Particular solutions in a notched hexagon

The vertices are A(0, 0), B(3, 1), C(6, 0), D(9, 1), E(8, 6) and F(0, 5), anticlockwise. Enclose the lowest eigenvalues of the continuum −∇² with hard walls.

Bounds are rounded outwards (lower ones down, upper ones up), and the relative error ε is rounded up.

In polar coordinates about a corner, with θ = 0 on the next side and continuous across the polygon, write [ν] = J_ν(0.731r) sin νθ. If ν is a multiple of 180°/angle, this vanishes on both adjacent sides. The sum u of the terms below solves −∇²u = 0.731²u exactly, and is fitted to be small on the walls. Every fit starts from an accurate finite-element estimate of the level.

corner | angle | terms | r, θ at (5, 3) | value there
A | 71.57° | −3.11[2.515] | 5.831, 12.5° | −0.668
B | 216.87° | 1.31[0.830] + 1.46[1.660] + 0.52[2.490] + 3.13[3.320] − 0.21[4.150] − 4.42[4.980] | 2.828, 63.4° | 1.165
C | 143.13° | 1.74[1.258] − 2.42[2.515] − 2.75[3.773] | 3.162, 90.0° | 1.447
D | 97.13° | −3.01[1.853] + 2.25[3.707] | 4.472, 52.1° | −1.531
E | 94.18° | 2.11[1.911] + 2.76[3.822] | 4.243, 37.9° | 1.258
F | 97.13° | 0.3[1.853] + 2.43[3.707] | 5.385, 68.2° | −0.667

side | u at its midpoint, corner by corner | proved bound on its size along the side
AB | −0.276 − 0.466 + 0.089 + 0.640 = −0.013 | 0.024
BC | 0.6979 − 0.8952 − 0.0497 + 0.2525 = 0.0055 | 0.012
CD | 0.172 + 0.690 − 0.417 − 0.436 = 0.009 | 0.024
DE | 0.130 + 1.379 − 0.914 − 0.587 = 0.008 | 0.024
EF | −0.788 − 0.785 + 0.946 + 0.607 = −0.020 | 0.030
FA | −0.481 − 0.191 + 0.398 + 0.296 = 0.022 | 0.034

On the disc of radius 2.5 about (5, 3), the angular mean of u is 1.004 J₀(0.731r), whose square integrates to 1.004²π×2.5²(J₀² + J₁²), with J₀ = 0.324 and J₁ = 0.582 at the rim. So ‖u‖ ≥ 2.96. Then ε = (wall maximum)√area/‖u‖ ≤ 0.034√43/2.96 ≤ 0.076, and Moler–Payne puts a level between 0.731²/(1 ± ε), in [0.496, 0.579]. It is λ₁, since finite elements prove λ₂ ≥ 0.944. Longer sums, with the wavenumber refitted, give:

terms | relative error ε | lower | upper | time
24 | 0.0081 | 0.5319 | 0.5407 | 0.3 s
32 | 0.00045 | 0.53596 | 0.53645 | 0.4 s
40 | 1.9×10⁻⁵ | 0.536196 | 0.536217 | 0.4 s
48 | 1.4×10⁻⁶ | 0.5362056 | 0.5362072 | 0.5 s

With one corner left out and all 40 terms placed at the others, ε is 0.12 without B (ν = 0.830), 0.016 without C (ν = 1.258), 0.0011 without F (ν = 1.853), 0.00099 without D (ν = 1.853), 0.00065 without E (ν = 1.911) and 0.00025 without A (ν = 2.515).

Higher levels are enclosed in the same way, and numbered by finite-element bounds on their neighbours.

level | the one before ≤ | the next ≥ | ε, 48 terms | enclosure
2 | 0.537 | 1.57 | 2.6×10⁻⁶ | 0.9527704 to 0.9527755
3 | 0.953 | 1.64 | 1.3×10⁻⁵ | 1.596528 to 1.596570
4 | 1.60 | 2.19 | 1.8×10⁻⁵ | 1.662189 to 1.662250